A ground-state bootstrap for the chain of ℤ₂ matter and link spins

Each cell n ∈ ℤ has two spins ½, with Pauli matrices (Xₙ, Yₙ, Zₙ) and (X′ₙ, Y′ₙ, Z′ₙ), and

H = Σₙ [−XₙZ′ₙXₙ₊₁ − Zₙ − 0.75 X′ₙ − 2 Z′ₙ].

Without a trial state, bound ⟨X′ₙ⟩ and the energy per cell, e, in every translation-invariant ground state.

Bounds are rounded outwards (lower ones down, upper ones up). Widths and percentages come from the printed bounds.

A ground state is stationary and no local operator A can lower its energy, so ⟨[H, A]⟩ = 0 and ⟨A†[H, A]⟩ ≥ 0. For example,

[H, Xₙ] = 2i(−Yₙ),
[H, Zₙ] = 2i(Xₙ₋₁Z′ₙ₋₁Yₙ + YₙZ′ₙXₙ₊₁),
[H, X′ₙ] = 2i(−2Y′ₙ − XₙY′ₙXₙ₊₁),
[H, Z′ₙ] = 2i(0.75Y′ₙ).

A semidefinite program over locally translation-invariant density matrices on five spins (ordered 1, 1′, 2, …) gives only ⟨X′ₙ⟩ ≥ −1. Each line adds one equation, or the real part of one inequality, rescaled and with its strings translated to the origin. It was picked for its gain and brevity, from up to 12 violated ones tried at that step. Its value at the previous optimum and the program's new bound follow.
- A = X′₁ + iY′₁ − Z′₁: ⟨14X′₁ + 19Z′₁ − 8X₁X₂ + 4X₁X′₁X₂ + 8X₁Z′₁X₂⟩ ≥ 22 (was −14.00), and now ⟨X′ₙ⟩ ≥ 0.195.
- A = X₂ + iY₂ + Z′₁X₂: ⟨12Z₁ + 3X′₁ − 8Z′₁ + 8Z′₁Z₂ + 8X₁Z′₁X₂⟩ ≥ 8 (was 0.59), and now ⟨X′ₙ⟩ ≥ 0.198.
- A = Y′₁ + 3iZ′₁: ⟨15X′₁ + 4Z′₁ + 2X₁Z′₁X₂⟩ ≥ 9 (was 8.53), and now ⟨X′ₙ⟩ ≥ 0.228.
- A = Y₁X₂: ⟨Z₁Z′₁ − X₁X₂ + Y₁Y₂ + X₁Z′₁Z₂X₃⟩ = 0 (was −0.46), and now ⟨X′ₙ⟩ ≥ 0.237.

Starting afresh from ⟨X′ₙ⟩ ≤ 1:
- A = Y′₁: ⟨8X′₁ − 3Z′₁ + 4X₁X′₁X₂⟩ = 0 (was 8.00), and now ⟨X′ₙ⟩ ≤ 0.626.
- A = 2X₁ + iY₁ + iY₁Z′₁: ⟨24Z₁ + 3X′₁ − 16Z′₁ + 8Z₁Z′₁ + 8X₁X₂ + 16X₁Z′₁X₂ + 8X₁Z′₁X₂Z′₂⟩ ≥ 16 (was −23.73), and now ⟨X′ₙ⟩ ≤ 0.523.
- A = Y₁X′₁X₂: ⟨X₁X′₁X₂ − Y₁X′₁Y₂ − 2Y₁Y′₁X₂ − X₁Z′₁Z₂X′₂X₃⟩ = 0 (was −2.07), and now ⟨X′ₙ⟩ ≤ 0.432.
- A = X₁Y′₁X₂: ⟨4X′₁ + 8X₁X′₁X₂ − 4X₁Y′₁Y₂ − 3X₁Z′₁X₂ − 4Y₁Y′₁X₂⟩ = 0 (was −3.35), and now ⟨X′ₙ⟩ ≤ 0.394.

Starting afresh from e ≤ 3.444:
- A = X₁X′₁ + iX₁Y′₁: ⟨8Z₁ + 3X′₁ + 16Z′₁ − 8Z₁Z′₁ − 8X₁X₂ + 8X₁Z′₁X₂⟩ ≥ 16 (was −36.99), and now e ≤ −0.666.
- A = 2X₁ + 2iY₁ + iY₁Z′₁: ⟨36Z₁ + 3X′₁ − 16Z′₁ + 16Z₁Z′₁ + 16X₁X₂ + 40X₁Z′₁X₂ + 16X₁Z′₁X₂Z′₂⟩ ≥ 32 (was −98.67), and now e ≤ −2.467.
- A = Z₁X′₁ + iZ₁Y′₁: ⟨3X′₁ + 16Z′₁ + 8X₁Z′₁X₂ − 8X₁Z′₁X₂Z′₂⟩ ≥ 16 (was 10.03), and now e ≤ −2.573.

The state may be averaged over complex conjugation and over the Pauli strings that commute with H, which settles many equations. With the remaining ones that fit the window (for single strings A within it), and the inequalities of all A on k adjacent spins, the bounds are as follows. Widths are those of e, relative to the estimate |e| ≈ 3.38701 from the trial state below.

spins | k | equations | ⟨X′ₙ⟩ | e | width / |e| | time
3 | 1 | 2 | 0.253 to 0.394 | −3.523 to −3.107 | 12% | 0.09 s
4 | 1 | 12 | 0.261 to 0.392 | −3.522 to −3.108 | 12% | 0.1 s
5 | 3 | 56 | 0.281 to 0.349 | −3.444 to −3.289 | 4.6% | 2 s
6 | 3 | 240 | 0.281 to 0.349 | −3.444 to −3.289 | 4.6% | 22 s

A matrix-product state of bond dimension 32 has ⟨X′ₙ⟩ = 0.2999 and proves e ≤ −3.38701. On five spins:

conditions | ⟨X′ₙ⟩
equations only | −0.591 to 0.591
equations, k = 1 | 0.270 to 0.370
equations, k = 2 | 0.273 to 0.359
equations, k = 3 | 0.281 to 0.349
e ≤ −3.38701 only | 0.083 to 0.485
equations, k = 3, e ≤ −3.38701 | 0.281 to 0.313

The interval from commutators, of width 0.068, is 5.9 times narrower than the one from the trial energy, of width 0.402. On five spins positivity alone gives e ≥ −3.444, and commutators add nothing to these digits. Without a trial state, the best bounds are 0.281 ≤ ⟨X′ₙ⟩ ≤ 0.349 and −3.444 ≤ e ≤ −3.289. They come from the first table's row for six spins. The programs' certificates are not printed.